The ground-state spin of Cr₆V₄ as a polyhedron of 6 triangles, 3 quadrilaterals and 1 hexagon

Sites 1, 2, 3, 7, 9, 10 are Cr³⁺ (s = 3/2); sites 4, 5, 6, 8 are V⁴⁺ (s = 1/2). H = Σ J Sᵢ·Sⱼ over 18 bonds (model values, cm⁻¹):
J = 120 on 4–5, 5–6, 5–8
J = 30 on 2–4, 2–6, 4–10, 6–7, 7–8, 8–10
J = 20 on 1–2, 1–6, 1–7, 2–3, 3–4, 3–10, 7–9, 8–9, 9–10
Without diagonalizing, which total spin from 0 to 11 has the least energy E(S)? M is the total Sᶻ.

Bounds, including those in the coupled state's steps, are rounded outwards (lower ones down, upper ones up). Differences and the percentage come from the printed bounds.

Lieb–Mattis fails on the loop 1–2–6–1, with its 3 antiferromagnetic bonds. A best collinear state turns 2, 5, 7, 10 down and frustrates 1–6, 3–4, 8–9, for an energy −540 + 2×45 = −450 and |M| = 1.

S(A) sums the spins on the sites A, and a ⊗ b → c gives the sizes of two spins and of their sum. In a coupled state Sᵢ acts as gᵢS(A) (projection theorem), with g = 1 at first. Joining A to B adds the energy K times the product S(A)·S(B), where K = Σ J gᵢgⱼ over the bonds between them:
  Align S(1,3) to 3: g = 1/2.
  Align S(4,6,8) to 3/2: g = 1/3.
  Align S(7,10) to 3: g = 1/2.
  S(4,6,8) with S₅, 3/2 ⊗ 1/2 → 1: product (2 − 3.75 − 0.75)/2 = −1.25, K = 3×120×(1/3) = 120, energy −150; g scales by (3.75 − 1.25)/2 = 5/4 and −1/4.
  S(1,3) with S(4,5,6,8), 3 ⊗ 1 → 4: product (20 − 12 − 2)/2 = 3, K = 2×20×(5/12)×(1/2) = 25/3, energy 25; g scales by (12 + 3)/20 = 3/4 and 1/4.
  S(1,3,4,5,6,8) with S₂, 4 ⊗ 3/2 → 5/2: product (8.75 − 20 − 3.75)/2 = −7.5, K = 2×20×(3/8) + 2×30×(5/48) = 21.25, energy −159.375; g scales by (20 − 7.5)/8.75 = 10/7 and −3/7.
  S(1…6,8) with S₉, 5/2 ⊗ 3/2 → 4: product (20 − 8.75 − 3.75)/2 = 3.75, K = 20×(25/168) = 125/42, energy 625/56; g scales by (8.75 + 3.75)/20 = 5/8 and 3/8.
  S(1…6,8,9) with S(7,10), 4 ⊗ 3 → 1: product (2 − 20 − 12)/2 = −15, K = 2×20×(75/224)×(1/2) + 4×30×(125/1344)×(1/2) + 2×20×(3/8)×(1/2) = 2215/112, energy < −296.65.
So min E ≤ −150 + 25 − 159.375 + 625/56 − 296.65 < −569.86, with S = 1. A matrix-product state certifies E(1) ≤ −587.48. Any sector with a lower bound above that is out.

Split H − (720/11)M into solvable pieces, whose minima add up to a lower bound. M′ is a piece's own M:
  (60/11) S₁·S₂ − (120/11)M′ is least at 3/2 ⊗ 3/2 → 1: (60/11)×(−11/4) − (120/11)×1 = −285/11; likewise S₁·S₇, S₂·S₃, S₃·S₁₀, S₇·S₉ and S₉·S₁₀
  (240/11) S₄·S₅ − (240/11)M′ is least at 1/2 ⊗ 1/2 → 0: (240/11)×(−3/4) − (240/11)×0 = −180/11; likewise S₅·S₆ and S₅·S₈
  (50/11) S₂·S(1,6) − (75/11)M′ is least at 3/2 ⊗ 2 → 1/2: (50/11)×(−9/2) − (75/11)×(1/2) = −525/22; likewise S₂·S(3,4), S₇·S(1,6), S₇·S(8,9), S₁₀·S(3,4) and S₁₀·S(8,9)
  (170/11) S₄·S(2,5,10) is least at 1/2 ⊗ 7/2 → 3: (170/11)×(−9/4) = −765/22; likewise S₆·S(2,5,7) and S₈·S(5,7,10)
  (910/11) S₅·S(4,6,8) is least at 1/2 ⊗ 3/2 → 1: (910/11)×(−5/4) = −2275/22
  5 S(1,2,6)² − 15M′ is least at spin 1/2: 5×(3/4) − 15×(1/2) = −15/4; likewise S(1,6,7)², S(2,3,4)², S(3,4,10)², S(7,8,9)² and S(8,9,10)²
Bonds in several pieces get their full J: 10 + 60/11 + 50/11 = 20 on 1–2; 2×10 = 20 on 1–6; 170/11 + 10 + 50/11 = 30 on 2–4; 910/11 + 240/11 + 170/11 = 120 on 4–5 (and bonds equivalent by symmetry). The pieces' fields total 2×15 + 2×120/11 + 2×75/11 = 720/11 on 1, 2, 3, 7, 9, 10; 240/11 + 2×15 + 2×75/11 = 720/11 on 4, 6, 8; 3×240/11 = 720/11 on 5. Subtract the squares' s(s+1) terms, 495/2. The sum is −6×285/11 − 3×180/11 − 6×525/22 − 3×765/22 − 2275/22 − 6×15/4 − 495/2 = −9080/11, so at M = S, E(S) ≥ −9080/11 + (720/11)S. That reaches −587.48 at S ≈ 3.64, and excludes S ≥ 4.

A moment bound minimizes ⟨H⟩ requiring only ⟨O†O⟩ ≥ 0 for spin polynomials O of a given degree (at degree 3, scalars and vectors on connected sites), and that S² acts as S(S+1) in the moments used. Optimality adds two facts about a sector's lowest state: ⟨[H, Sᵢ·Sⱼ×Sₖ]⟩ = 0, and ⟨[O, [H, O]]⟩ ≥ 0 for O = Σ c Sᵢ·Sⱼ. Certified bounds on E(S) (costs are for S = 1), with a dash where one wasn't run:
S | multiplets | degree 1 (12 moments, <0.1 s) ≥ | degree 2 (178, 0.1 s) ≥ | + optimality (178, 0.2 s) ≥ | + degree 3 (943, 1 s) ≥ | trial ≤
0 | 458 | −834.05 | −551.25 | −549.83 | −546.22 | −544.15
1 | 1242 | −905.53 | −590.53 | −589.15 | −587.70 | −587.48
2 | 1690 | −900.77 | −563.22 | −561.56 | −559.30 | −558.63
3 | 1738 | −859.65 | −521.15 | – | – | –
4 | 1467 | −804.52 | −464.70 | – | – | –
The spins not listed are already excluded.

Degree 1 removes none; degree 2 removes S = 0, 2 and 3. E(1) is enclosed to 0.22 cm⁻¹ (0.037% of 587.48). So the ground state has S = 1, as the collinear state suggests. The lowest level of another spin lies between −559.3 + 587.48 = 28.18 and −558.63 + 587.7 = 29.07 cm⁻¹ higher.

Uncertified mean ⟨Sᶻᵢ⟩ at M = S = 1 in the last relaxation (trial state in brackets): 0.90 (0.90) on {1,3,9}, −0.71 (−0.71) on {2,7,10}, 0.20 (0.20) on {4,6,8}, −0.15 (−0.15) on {5}. Over all sites they add up to M, apart from rounding.